# A lower bound on the energy of every unrestricted Hartree–Fock determinant with a given spin projection: 4 electrons in 4 orbitals of [CH₂=CHCH₂···H···H]⁺ with H1 1.32 Å from C2 and 1.01 Å from H10

The reacting complex [CH₂=CHCH₂···H···H]⁺, with H1 1.32 Å from C2 and 1.01 Å from H10, in a straight line. We keep 4 electrons in 4 localized RHF/6-31G orbitals, and freeze the other 20. Filled in the mean field: 1 = σ(C2–H1–H10), 2 = π(C3–C4). Empty: 3 = π*(C3–C4), 4 = σ*(H1–H10).

H = Σ h_pq E_pq + ½ Σ (pq|rs) (E_pq E_rs − δ_qr E_ps), where E_pq = a†_p↑ a_q↑ + a†_p↓ a_q↓. It is defined by these rounded integrals, in units of 10 millihartree, with h_pq = h_qp and (pq|rs) = (qp|rs) = (rs|pq). Any others are zero.
h11 = −185, h22 = −143, h33 = −108, h44 = −120, h12 = −6, h13 = 1, h14 = −11, h23 = −9, h24 = −2
(11|11) = 56, (11|22) = 21, (11|33) = 18, (11|44) = 54, (22|22) = 42, (22|33) = 44, (22|44) = 19, (33|33) = 51, (33|44) = 17, (44|44) = 62
(12|12) = 1, (14|14) = 14, (23|23) = 12, (24|24) = 2, (34|34) = 1
(11|13) = −2, (11|14) = 6, (11|23) = 4, (11|24) = 5, (11|34) = −1, (22|12) = 1, (22|13) = 1, (22|14) = 2, (22|23) = 2, (22|24) = −4, (22|34) = −1, (33|13) = 2, (33|14) = 2, (33|23) = −3, (33|24) = −5, (44|12) = −2, (44|13) = −3, (44|14) = −4, (44|23) = 3, (44|24) = 7
(12|14) = 3, (12|23) = 1, (13|23) = −1, (13|24) = −1, (14|24) = −2, (14|34) = −1, (23|34) = −2

Proved bounds are rounded outwards, and the gaps between them come from the printed numbers. Means, estimates and other approximate numbers below are rounded one at a time, so a list of them can miss its exact total in the last digit, and one that shows as zero may just be small.

Let E be the lowest energy of any single determinant with two up and two down electrons, whose orbitals are real combinations of these and may differ between the spins. A self-consistent field calculation finds only a stationary point. The aim is to prove how far below it the global minimum can be.

## The energy as a quadratic polynomial

A determinant is described by a density matrix γ for each spin, which is symmetric, has γ² = γ, and has the number of electrons as its trace. The mean-field determinant |2200⟩ has the energy −476. If δ↑ and δ↓ are the changes in γ from it, and δ is their sum, the energy changes by exactly
Σ_σ tr F_σ δ_σ + ½ Σ (pq|rs) δ_pq δ_rs − ½ Σ_σ Σ (pr|qs) δ_σpq δ_σrs.
Its Fock matrix F_σpq = h_pq + Σ (pq|rs)(γ↑ + γ↓)_rs − Σ (pr|qs) γ_σrs is
for both spins: F11 = −88, F22 = −60, F33 = 4, F44 = 10, F12 = −5, F14 = −1, F23 = 1, F24 = 1, F34 = −4
The exchange term makes this polynomial non-convex. But we may add Σ_σ tr Λ_σ (γ_σ² − γ_σ) for any symmetric matrices Λ, as that is zero for every determinant. It adds tr Λ δ² to the quadratic part. If that makes it positive definite, completing the square gives a lower bound. We settle for the first such bound that comes within 2 millihartree of our upper bound, if one does.

## The natural multipliers

To cancel the linear terms among the filled orbitals and among the empty ones, take Λ = γ (μ − F) γ + (1 − γ)(F − μ)(1 − γ), where μ is free because the trace of δ_σ is zero. That leaves only the elements of F between filled and empty orbitals, which vanish at a stationary point. Choose μ to make the quadratic part as positive as possible:
for both spins, μ = −37: Λ11 = 51, Λ22 = 23, Λ33 = 41, Λ44 = 47, Λ12 = 5, Λ34 = −4

Two kinds of change are most likely to make the quadratic part negative, because they move the two spins oppositely and so cost no Coulomb energy. Let Δ = F_aa − F_ii, averaged over the spins that move. Rotating a filled orbital i towards an empty one a, with δ↑_ia = −δ↓_ia = x, gives 2x² (Δ − (ii|aa) − (ia|ia)). Moving occupation, with δ↑_aa = −δ↑_ii = −δ↓_aa = δ↓_ii = x, gives 2x² (Δ − ½ (ii|ii) − ½ (aa|aa) + (ia|ia)).

| i → a | Δ | bracket for rotating | bracket for moving occupation |
| --- | --- | --- | --- |
| 1 → 3 | 92 | 74 | 38.5 |
| 1 → 4 | 98 | 30 | 53 |
| 2 → 3 | 64 | 8 | 29.5 |
| 2 → 4 | 70 | 49 | 20 |

An exact Cholesky factorization shows that the quadratic part is positive definite on traceless δ↑ and δ↓. Its lowest eigenvalue, for tr δ↑² + tr δ↓² = 1, is about 2.6. Completing the square on the linear terms that remain puts the polynomial's minimum at most 0.11 below −476, so E ≥ −476.11.

Going downhill numerically from 40 random starts gets only about 0.10 below the mean field, so we keep the mean-field determinant.

## What correlation adds

Let E′ be the lowest energy of any state of 4 electrons.

H is small enough to diagonalize numerically, so we use the ground state and its energy to choose a short trial state, allowing up to six configurations and 20 determinants in all. For an upper bound, mix these configurations, where |↑↓02⟩ means a†_1↑ a†_2↓ a†_4↑ a†_4↓ acting on the vacuum, and so on:
φ1 = |2200⟩
φ2 = |2020⟩
φ3 = |0202⟩
φ4 = |↑↓02⟩ − |↓↑02⟩
The determinant |2200⟩ has the energy −2·185 − 2·143 + 56 + 42 + 4·21 − 2·1 = −476. By the Slater–Condon rules, the lower triangle of ⟨φi|H + 476|φj⟩ is
φ1: 0
φ2: 12, 69
φ3: 14, 0, 126
φ4: 4, 0, −14, 244
Take ψ′ = 50 φ1 − 8 φ2 − 6 φ3 − φ4. Then ⟨ψ′|H + 476|ψ′⟩ = −9372 and ⟨ψ′|ψ′⟩ = 2602, so E′ ≤ −476 − 9372/2602 ≤ −479.60.

So no such determinant comes within 3.49 of the true energy.

## Result

So −476.11 ≤ E ≤ −476.00 is proved for this Hamiltonian. No such determinant is more than 0.11 below the mean-field one.

# The same method for 4 electrons in 4 orbitals of [CH₂=CHCH₂···H···H]⁺ with H1 2.38 Å from C2 and 0.78 Å from H10

The reacting complex [CH₂=CHCH₂···H···H]⁺, with H1 2.38 Å from C2 and 0.78 Å from H10, in a straight line. Bond lengths in Å: C2–C3 1.49; C3–C4 1.32. We keep 4 electrons in 4 localized RHF/6-31G orbitals, and freeze the other 20. Filled in the mean field: 1 = σ(H1–H10), 2 = π(C2–C3–C4). Empty: 3 = π*(C3–C4), 4 = σ*(H1–H10).

H = Σ h_pq E_pq + ½ Σ (pq|rs) (E_pq E_rs − δ_qr E_ps), where E_pq = a†_p↑ a_q↑ + a†_p↓ a_q↓. It is defined by these rounded integrals, in units of 10 millihartree, with h_pq = h_qp and (pq|rs) = (qp|rs) = (rs|pq). Any others are zero.
h11 = −168, h22 = −138, h33 = −100, h44 = −99, h12 = −1, h13 = 1, h14 = −5, h23 = −7, h24 = −1
(11|11) = 63, (11|22) = 15, (11|33) = 13, (11|44) = 62, (22|22) = 42, (22|33) = 42, (22|44) = 15, (33|33) = 51, (33|44) = 13, (44|44) = 65
(14|14) = 17, (23|23) = 11
(11|12) = −1, (11|13) = −1, (11|14) = 1, (11|23) = 2, (11|24) = 1, (22|14) = 2, (22|23) = 3, (22|24) = −1, (22|34) = −1, (33|13) = 1, (33|14) = 1, (33|23) = −4, (33|24) = −1, (44|12) = −1, (44|13) = −1, (44|14) = −1, (44|23) = 2, (44|24) = 2, (44|34) = 1
(12|14) = 1

Let E be the lowest energy of any single determinant with two up and two down electrons, whose orbitals are real combinations of these and may differ between the spins.

## The energy as a quadratic polynomial

The mean-field determinant |2200⟩ has the energy −447.
Its Fock matrix F_σpq = h_pq + Σ (pq|rs)(γ↑ + γ↓)_rs − Σ (pr|qs) γ_σrs is
for both spins: F11 = −75, F22 = −66, F33 = −1, F44 = 38, F12 = −2, F24 = −1, F34 = −2

## The natural multipliers

Choose μ to make the quadratic part as positive as possible:
for both spins, μ = −36: Λ11 = 39, Λ22 = 30, Λ33 = 35, Λ44 = 74, Λ12 = 2, Λ34 = −2

| i → a | Δ | bracket for rotating | bracket for moving occupation |
| --- | --- | --- | --- |
| 1 → 3 | 74 | 61 | 17 |
| 1 → 4 | 113 | 34 | 66 |
| 2 → 3 | 65 | 12 | 29.5 |
| 2 → 4 | 104 | 89 | 50.5 |

An exact Cholesky factorization shows that the quadratic part is positive definite on traceless δ↑ and δ↓. Its lowest eigenvalue, for tr δ↑² + tr δ↓² = 1, is about 4.4. Completing the square on the linear terms that remain puts the polynomial's minimum at most 0.03 below −447, so E ≥ −447.03.

Going downhill numerically from 40 random starts gets only about 0.022 below the mean field, so we keep the mean-field determinant.

## What correlation adds

Let E′ be the lowest energy of any state of 4 electrons.

H is small enough to diagonalize numerically, so we use the ground state and its energy to choose a short trial state, allowing up to six configurations and 20 determinants in all. For an upper bound, mix these configurations, where |2200⟩ means a†_1↑ a†_1↓ a†_2↑ a†_2↓ acting on the vacuum, and so on:
φ1 = |2200⟩
φ2 = |0202⟩
φ3 = |2020⟩
The determinant |2200⟩ has the energy −2·168 − 2·138 + 63 + 42 + 4·15 = −447. By the Slater–Condon rules, the lower triangle of ⟨φi|H + 447|φj⟩ is
φ1: 0
φ2: 17, 140
φ3: 11, 0, 77
Take ψ′ = 20 φ1 − 2 φ2 − 3 φ3. Then ⟨ψ′|H + 447|ψ′⟩ = −1427 and ⟨ψ′|ψ′⟩ = 413, so E′ ≤ −447 − 1427/413 ≤ −450.45.

So no such determinant comes within 3.42 of the true energy.

## Result

So −447.03 ≤ E ≤ −447.00 is proved for this Hamiltonian. No such determinant is more than 0.03 below the mean-field one.

# The same method for 5 electrons in 4 orbitals of the radical O[C]=NS

The radical CH₂NOS (SMILES O[C]=NS). Bond lengths in Å: C–N 1.25. We keep 5 electrons in 4 localized ROHF/6-31G* orbitals of the doublet, and freeze the other 34. Filled in the mean field: 1 = sp(C) − sp(N), 2 = π(C–N). Half filled: 3 = sp(C) − p(N). Empty: 4 = π*(C–N).

H = Σ h_pq E_pq + ½ Σ (pq|rs) (E_pq E_rs − δ_qr E_ps), where E_pq = a†_p↑ a_q↑ + a†_p↓ a_q↓. It is defined by these rounded integrals, in units of 10 millihartree, with h_pq = h_qp and (pq|rs) = (qp|rs) = (rs|pq). Any others are zero.
h11 = −252, h22 = −239, h33 = −189, h44 = −187, h13 = 9, h14 = 1, h23 = −2, h24 = 19, h34 = 1
(11|11) = 61, (11|22) = 51, (11|33) = 39, (11|44) = 44, (22|22) = 54, (22|33) = 39, (22|44) = 48, (33|33) = 55, (33|44) = 46, (44|44) = 52
(12|12) = 3, (13|13) = 8, (14|14) = 3, (23|23) = 1, (24|24) = 13, (34|34) = 4
(11|13) = −9, (11|14) = −1, (11|23) = 1, (11|24) = −10, (22|13) = −4, (22|23) = 1, (22|24) = −7, (22|34) = −1, (33|12) = −1, (33|13) = 8, (33|14) = 1, (33|23) = −1, (33|24) = 6, (44|13) = 2, (44|24) = 2
(12|14) = −2, (12|34) = 2, (13|23) = −1, (13|24) = 7, (13|34) = 1, (14|23) = 1, (14|24) = 1, (14|34) = 1, (23|24) = −1, (23|34) = 1

Let E be the lowest energy of any single determinant with three up and two down electrons, whose orbitals are real combinations of these and may differ between the spins.

## The energy as a quadratic polynomial

The mean-field determinant |22↑0⟩ has the energy −711.
Its Fock matrix F_σpq = h_pq + Σ (pq|rs)(γ↑ + γ↓)_rs − Σ (pr|qs) γ_σrs is
for spin up: F11 = −61, F22 = −48, F33 = −42, F44 = 23, F13 = −8, F23 = 1, F24 = −1
for spin down: F11 = −53, F22 = −47, F33 = 13, F44 = 27, F12 = −1, F14 = 1

## The natural multipliers

Choose μ to make the quadratic part as positive as possible:
for spin up, μ = 5: Λ11 = 66, Λ22 = 53, Λ33 = 47, Λ44 = 18, Λ13 = 8, Λ23 = −1
for spin down, μ = −15: Λ11 = 38, Λ22 = 32, Λ33 = 28, Λ44 = 42, Λ12 = 1

When only one spin can move, either kind gives x² (Δ − (ii|aa) + (ia|ia)).

| i → a | Δ | bracket for rotating | bracket for moving occupation |
| --- | --- | --- | --- |
| 1 → 3, down only | 66 | 35 | 35 |
| 1 → 4 | 82 | 35 | 28.5 |
| 2 → 3, down only | 60 | 22 | 22 |
| 2 → 4 | 72.5 | 11.5 | 32.5 |
| 3 → 4, up only | 65 | 23 | 23 |

An exact Cholesky factorization shows that the quadratic part is positive definite on traceless δ↑ and δ↓. Its lowest eigenvalue, for tr δ↑² + tr δ↓² = 1, is about 1.6. Completing the square on the linear terms that remain puts the polynomial's minimum at most 0.15 below −711, so E ≥ −711.15.

Going downhill numerically from 40 random starts gets only about 0.087 below the mean field, so we keep the mean-field determinant.

## What correlation adds

Let E′ be the lowest energy of any state of 5 electrons.

H is small enough to diagonalize numerically, so we use the ground state and its energy to choose a short trial state, allowing up to six configurations and 20 determinants in all. For an upper bound, mix these configurations, where |22↑0⟩ means a†_1↑ a†_1↓ a†_2↑ a†_2↓ a†_3↑ acting on the vacuum, and so on:
φ1 = |22↑0⟩
φ2 = |20↑2⟩
φ3 = |↑↑2↓⟩ − |↑↓2↑⟩
φ4 = |2↑↓↑⟩ − |2↓↑↑⟩
φ5 = |↑022⟩
The determinant |22↑0⟩ has the energy −2·252 − 2·239 − 189 + 61 + 54 + 4·51 + 2·39 + 2·39 − 2·3 − 8 − 1 = −711. By the Slater–Condon rules, the lower triangle of ⟨φi|H + 711|φj⟩ is
φ1: 0
φ2: 13, 85
φ3: −13, −12, 196
φ4: 2, −10, 7, 65
φ5: 0, −11, 46, 5, 145
Take ψ′ = 50 φ1 − 7 φ2 + 3 φ3 − 3 φ4 − φ5. Then ⟨ψ′|H + 711|ψ′⟩ = −7383 and ⟨ψ′|ψ′⟩ = 2586, so E′ ≤ −711 − 7383/2586 ≤ −713.85.

So no such determinant comes within 2.7 of the true energy.

## Result

So −711.15 ≤ E ≤ −711.00 is proved for this Hamiltonian. No such determinant is more than 0.15 below the mean-field one.

# The same method for 2 electrons in 3 orbitals of the singlet [C]=C=CN with its C2–C3 bond stretched to 1.95 Å

The singlet C₃H₃N (SMILES [C]=C=CN, with its heavy atoms numbered from the left), with its C2–C3 bond stretched from 1.35 to 1.95 Å. Bond lengths in Å: C1–C2 1.26; C3–N 1.33. We keep 2 electrons in 3 localized RHF/6-31G* orbitals, and freeze the other 26. Filled in the mean field: 1 = π(C1–C2). Empty: 2 = π*(C3–N), 3 = π*(C1–C2).

H = Σ h_pq E_pq + ½ Σ (pq|rs) (E_pq E_rs − δ_qr E_ps), where E_pq = a†_p↑ a_q↑ + a†_p↓ a_q↓. It is defined by these rounded integrals, in units of 5 millihartree, with h_pq = h_qp and (pq|rs) = (qp|rs) = (rs|pq). Any others are zero.
h11 = −154, h22 = −67, h33 = −81, h12 = 10, h13 = 6, h23 = 6
(11|11) = 90, (11|22) = 47, (11|33) = 89, (22|22) = 105, (22|33) = 40, (33|33) = 104
(12|12) = 5, (13|13) = 23, (23|23) = 1
(11|12) = −10, (11|13) = −6, (11|23) = 5, (22|12) = 12, (22|13) = −9, (22|23) = −1, (33|12) = −11, (33|13) = 9, (33|23) = 3
(12|13) = 1, (12|23) = −2, (13|23) = −4

Let E be the lowest energy of any single determinant with one up and one down electron, whose orbitals are real combinations of these and may differ between the spins.

## The energy as a quadratic polynomial

The mean-field determinant |200⟩ has the energy −218.
Its Fock matrix F_σpq = h_pq + Σ (pq|rs)(γ↑ + γ↓)_rs − Σ (pr|qs) γ_σrs is
for both spins: F11 = −64, F22 = 22, F33 = 74, F23 = 15

## The natural multipliers

Choose μ to make the quadratic part as positive as possible:
for both spins, μ = −38: Λ11 = 26, Λ22 = 60, Λ33 = 112, Λ23 = 15

| i → a | Δ | bracket for rotating | bracket for moving occupation |
| --- | --- | --- | --- |
| 1 → 2 | 86 | 34 | −6.5 |
| 1 → 3 | 138 | 26 | 64 |

Here the quadratic part isn't positive. Its lowest eigenvalue, for tr δ↑² + tr δ↓² = 1, is about −9.5. For example, with the nonzero elements
δ↑11 = 1, δ↑22 = −1, δ↑12 = −1, δ↓11 = −1, δ↓22 = 1, δ↓12 = 1
it is −33. Either there is a lower determinant, or these multipliers are too weak to show that there isn't.

Going downhill numerically from 40 random starts finds nothing that is even a millihartree lower.

## Using the limits on the occupations

So far nothing says directly that each occupation lies between 0 and 1. The term (pp|pp) δ↑_pp δ↓_pp can then be negative even for a filled or an empty orbital, by taking one spin's occupation outside that range. But γ↑_pp γ↓_pp and (1 − γ↑_pp)(1 − γ↓_pp) are nonnegative, so we may subtract multiples of them, which cancels part of that term. Tuning for the most positive quadratic part, with a penalty on large multiples, and then rounding, subtract
7(1 − γ↑11)(1 − γ↓11) + 118 γ↑22 γ↓22

Use the same rule for Λ. Choose μ to make the quadratic part as positive as possible, and round:
for both spins, μ = −26: Λ11 = 38, Λ22 = 48, Λ33 = 100, Λ23 = 15

An exact Cholesky factorization shows that the quadratic part is positive definite on traceless δ↑ and δ↓. Its lowest eigenvalue, for tr δ↑² + tr δ↓² = 1, is about 7.9. There is no linear term, so E ≥ −218.00.

## What correlation adds

Let E′ be the lowest energy of any state of 2 electrons.

H is small enough to diagonalize numerically, so we use the ground state and its energy to choose a short trial state, allowing up to six configurations and 20 determinants in all. For an upper bound, mix these configurations, where |200⟩ means a†_1↑ a†_1↓ acting on the vacuum, and so on:
φ1 = |200⟩
φ2 = |002⟩
The determinant |200⟩ has the energy −2·154 + 90 = −218. By the Slater–Condon rules, the lower triangle of ⟨φi|H + 218|φj⟩ is
φ1: 0
φ2: 23, 160
Take ψ′ = 20 φ1 − 3 φ2. Then ⟨ψ′|H + 218|ψ′⟩ = −1320 and ⟨ψ′|ψ′⟩ = 409, so E′ ≤ −218 − 1320/409 ≤ −221.22.

So no such determinant comes within 3.22 of the true energy.

## Result

So it is proved that E = −218 exactly: the mean-field determinant is the global minimum.

# The same method for 7 electrons in 5 orbitals of Cu(NH₃)(CN)₃⁻ with its Cu–N2 bond stretched to 2.25 Å

Cu(NH₃)(CN)₃⁻, square planar at the metal, with its Cu–N2 bond stretched from 1.96 to 2.25 Å. Its heavy atoms lie in the yz plane. Bond lengths in Å: Cu–C6 1.83; C6–N7 1.17. We keep 7 electrons in 5 localized ROHF/6-31G orbitals of the doublet, and freeze the other 72. Filled in the mean field: 1 = dxz(Cu), 2 = σ(Cu–C6), 3 = πz(C6–N7). Half filled: 4 = d(Cu). Empty: 5 = πz*(C6–N7).

H = Σ h_pq E_pq + ½ Σ (pq|rs) (E_pq E_rs − δ_qr E_ps), where E_pq = a†_p↑ a_q↑ + a†_p↓ a_q↓. It is defined by these rounded integrals, in millihartree, with h_pq = h_qp and (pq|rs) = (qp|rs) = (rs|pq). Any others are zero.
h11 = −3659, h22 = −2968, h33 = −2134, h44 = −3433, h55 = −1941, h24 = 288, h35 = −302
(11|11) = 1062, (11|22) = 386, (11|33) = 206, (11|44) = 919, (11|55) = 238, (22|22) = 632, (22|33) = 375, (22|44) = 398, (22|55) = 452, (33|33) = 516, (33|44) = 216, (33|55) = 514, (44|44) = 933, (44|55) = 250, (55|55) = 552
(12|12) = 2, (14|14) = 37, (23|23) = 25, (24|24) = 44, (25|25) = 51, (34|34) = 2, (35|35) = 153, (45|45) = 4
(11|24) = −135, (11|35) = 48, (22|24) = 38, (22|35) = 120, (33|24) = 39, (33|35) = −50, (44|24) = −136, (44|35) = 51, (55|24) = 48, (55|35) = −3
(12|14) = −7, (23|25) = 34, (23|34) = 6, (23|45) = 9, (24|35) = 14, (25|34) = 9, (25|45) = 14, (34|45) = 2

Let E be the lowest energy of any single determinant with four up and three down electrons, whose orbitals are real combinations of these and may differ between the spins.

## The energy as a quadratic polynomial

The mean-field determinant |222↑0⟩ has the energy −11948.
Its Fock matrix F_σpq = h_pq + Σ (pq|rs)(γ↑ + γ↓)_rs − Σ (pr|qs) γ_σrs is
for spin up: F11 = −533, F22 = −487, F33 = −267, F44 = −450, F55 = 509, F24 = 135, F35 = −1
for spin down: F11 = −496, F22 = −443, F33 = −265, F44 = 483, F55 = 513, F24 = −1, F35 = 1

## The natural multipliers

Choose μ to make the quadratic part as positive as possible:
for spin up, μ = 219: Λ11 = 752, Λ22 = 706, Λ33 = 486, Λ44 = 669, Λ55 = 290, Λ24 = −135
for spin down, μ = 15: Λ11 = 511, Λ22 = 458, Λ33 = 280, Λ44 = 468, Λ55 = 498

| i → a | Δ | bracket for rotating | bracket for moving occupation |
| --- | --- | --- | --- |
| 1 → 4, down only | 979 | 97 | 97 |
| 1 → 5 | 1025.5 | 787.5 | 218.5 |
| 2 → 4, down only | 926 | 572 | 572 |
| 2 → 5 | 976 | 473 | 435 |
| 3 → 4, down only | 748 | 534 | 534 |
| 3 → 5 | 777 | 110 | 396 |
| 4 → 5, up only | 959 | 713 | 713 |

An exact Cholesky factorization shows that the quadratic part is positive definite on traceless δ↑ and δ↓. Its lowest eigenvalue, for tr δ↑² + tr δ↓² = 1, is about 16. Completing the square on the linear terms that remain puts the polynomial's minimum at most 0.1 below −11948, so E ≥ −11948.1.

Going downhill numerically from 40 random starts gets only about 0.019 below the mean field, so we keep the mean-field determinant.

## What correlation adds

Let E′ be the lowest energy of any state of 7 electrons.

H is small enough to diagonalize numerically, so we use the ground state and its energy to choose a short trial state, allowing up to six configurations and 20 determinants in all. For an upper bound, mix these configurations, where |222↑0⟩ means a†_1↑ a†_1↓ a†_2↑ a†_2↓ a†_3↑ a†_3↓ a†_4↑ acting on the vacuum, and so on:
φ1 = |222↑0⟩
φ2 = |220↑2⟩
The determinant |222↑0⟩ has the energy −2·3659 − 2·2968 − 2·2134 − 3433 + 1062 + 632 + 516 + 4·386 + 4·206 + 2·919 + 4·375 + 2·398 + 2·216 − 2·2 − 37 − 2·25 − 44 − 2 = −11948. By the Slater–Condon rules, the lower triangle of ⟨φi|H + 11948|φj⟩ is
φ1: 0
φ2: 153, 872
Take ψ′ = 20 φ1 − 3 φ2. Then ⟨ψ′|H + 11948|ψ′⟩ = −10512 and ⟨ψ′|ψ′⟩ = 409, so E′ ≤ −11948 − 10512/409 ≤ −11973.7.

So no such determinant comes within 25.6 of the true energy.

## Result

So −11948.1 ≤ E ≤ −11948.0 is proved for this Hamiltonian. No such determinant is more than 0.1 below the mean-field one.

# The same method for 4 electrons in 4 orbitals of chlorocarbene with its Cl–C–H angle at 165°

Chlorocarbene (CHCl, SMILES [CH]Cl), with its Cl–C–H angle set to 165°. It lies in the xy plane. Bond lengths in Å: C–H 1.11. We keep 4 electrons in 4 localized RHF/def2-SVP orbitals, and freeze the other 20. Filled in the mean field: 1 = σ(C–H), 2 = p(C). Empty: 3 = pz(C), 4 = σ*(C–H).

H = Σ h_pq E_pq + ½ Σ (pq|rs) (E_pq E_rs − δ_qr E_ps), where E_pq = a†_p↑ a_q↑ + a†_p↓ a_q↓. It is defined by these rounded integrals, in millihartree, with h_pq = h_qp and (pq|rs) = (qp|rs) = (rs|pq). Any others are zero.
h11 = −2343, h22 = −1828, h33 = −1780, h44 = −1435, h12 = −71, h14 = −200, h24 = −23
(11|11) = 681, (11|22) = 477, (11|33) = 493, (11|44) = 634, (22|22) = 571, (22|33) = 505, (22|44) = 450, (33|33) = 572, (33|44) = 462, (44|44) = 655
(12|12) = 51, (13|13) = 57, (14|14) = 147, (23|23) = 33, (24|24) = 26, (34|34) = 32
(11|12) = −8, (11|14) = 29, (11|24) = 6, (22|12) = 32, (22|14) = 100, (22|24) = 12, (33|12) = 9, (33|14) = 115, (44|12) = −4, (44|14) = −19, (44|24) = 9
(12|14) = 1, (12|24) = 30, (13|23) = 15, (13|34) = 38, (14|24) = −9, (23|34) = 10

Let E be the lowest energy of any single determinant with two up and two down electrons, whose orbitals are real combinations of these and may differ between the spins.

## The energy as a quadratic polynomial

The mean-field determinant |2200⟩ has the energy −5284.
Its Fock matrix F_σpq = h_pq + Σ (pq|rs)(γ↑ + γ↓)_rs − Σ (pr|qs) γ_σrs is
for both spins: F11 = −759, F22 = −354, F33 = 126, F44 = 560, F12 = −47, F14 = −1

## The natural multipliers

Choose μ to make the quadratic part as positive as possible:
for both spins, μ = −113: Λ11 = 646, Λ22 = 241, Λ33 = 239, Λ44 = 673, Λ12 = 47

| i → a | Δ | bracket for rotating | bracket for moving occupation |
| --- | --- | --- | --- |
| 1 → 3 | 885 | 335 | 315.5 |
| 1 → 4 | 1319 | 538 | 798 |
| 2 → 3 | 480 | −58 | −58.5 |
| 2 → 4 | 914 | 438 | 327 |

Here the quadratic part isn't positive. Its lowest eigenvalue, for tr δ↑² + tr δ↓² = 1, is about −30. For example, with the nonzero elements
δ↑23 = 1, δ↓23 = −1
it is −116. Either there is a lower determinant, or these multipliers are too weak to show that there isn't.

## A lower determinant

Going downhill numerically from 40 random starts, and keeping the lowest result, leads to these orbitals, as unnormalized combinations of orbitals 1 to 4:
for spin up: (1, 0, −0.05, 0) and (0, 1, 0.56, 0.01)
for spin down: (1, 0, 0.05, 0) and (0, 1, −0.56, 0.01)
Its occupations are about (2.00, 1.52, 0.48, 0.00), and its mean of S² is about 0.73. Evaluating its energy exactly gives E ≤ −5298.1, which is about 14.1 below the mean field.

Its Fock matrix, which the working uses unrounded, has these elements, apart from any that round to zero:
for spin up: F11 = −752, F22 = −255, F33 = 29, F44 = 564, F12 = −61, F13 = 10, F14 = 4, F23 = −228, F24 = −8, F34 = −1
for spin down: F11 = −752, F22 = −255, F33 = 29, F44 = 564, F12 = −61, F13 = −10, F14 = 4, F23 = 228, F24 = −8, F34 = 1

With the same rule for Λ about this determinant, the best choice is μ = −115 for spin up and μ = −115 for spin down.

The quadratic part's lowest eigenvalue is then about −0.91, which isn't enough.

## Using the limits on the occupations

Tuning for the most positive quadratic part, with a penalty on large multiples, and then rounding, subtract
3 γ↑33 γ↓33

With the same rule for Λ about this determinant, the best choice is μ = −113 for spin up and μ = −113 for spin down.

The quadratic part's lowest eigenvalue is then about −0.16, which isn't enough.

## Tuning all the multipliers

Large enough multipliers always make the quadratic part positive, but they leave a linear term, and completing the square then costs something. Tuning all the multipliers numerically for the best bound, with a safety margin so that the quadratic part stays positive when they are rounded, gives
for spin up: Λ11 = 644, Λ22 = 276, Λ33 = 271, Λ44 = 674, Λ12 = 54, Λ13 = −1, Λ14 = 1, Λ23 = −2, Λ24 = −9, Λ34 = 2
for spin down: Λ11 = 644, Λ22 = 276, Λ33 = 271, Λ44 = 674, Λ12 = 54, Λ13 = 1, Λ14 = 1, Λ23 = 2, Λ24 = −9, Λ34 = −2
and, in place of any earlier ones, the nonnegative products to subtract are 2 γ↑33 γ↓33.

An exact Cholesky factorization shows that the quadratic part is positive definite on traceless δ↑ and δ↓. Its lowest eigenvalue, for tr δ↑² + tr δ↓² = 1, is about 2.8. Completing the square on the linear terms that remain puts the polynomial's minimum at most 2.6 below −5298.1, so E ≥ −5300.7.

## What correlation adds

Let E′ be the lowest energy of any state of 4 electrons.

H is small enough to diagonalize numerically, so we use the ground state and its energy to choose a short trial state, allowing up to six configurations and 20 determinants in all. For an upper bound, mix these configurations, where |2↑↑0⟩ means a†_1↑ a†_1↓ a†_2↑ a†_3↑ acting on the vacuum, and so on:
φ1 = |2↑↑0⟩
φ2 = |0↑↑2⟩
φ3 = |↑↑↑↓⟩ − |↑↑↓↑⟩ − |↑↓↑↑⟩ + |↓↑↑↑⟩
φ4 = |↑2↑0⟩
The determinant |2↑↑0⟩ has the energy −2·2343 − 1828 − 1780 + 681 + 2·477 + 2·493 + 505 − 51 − 57 − 33 = −5309. By the Slater–Condon rules, the lower triangle of ⟨φi|H + 5309|φj⟩ is
φ1: 0
φ2: 147, 1724
φ3: 136, −136, 3056
φ4: 38, 9, 12, 417
Take ψ′ = 20 φ1 − 2 φ2 − φ3 − 2 φ4. Then ⟨ψ′|H + 5309|ψ′⟩ = −9044 and ⟨ψ′|ψ′⟩ = 412, so E′ ≤ −5309 − 9044/412 ≤ −5330.9.

So no such determinant comes within 30.2 of the true energy.

## Result

So −5300.7 ≤ E ≤ −5298.1 is proved for this Hamiltonian. No such determinant is more than 2.6 below the one that was found.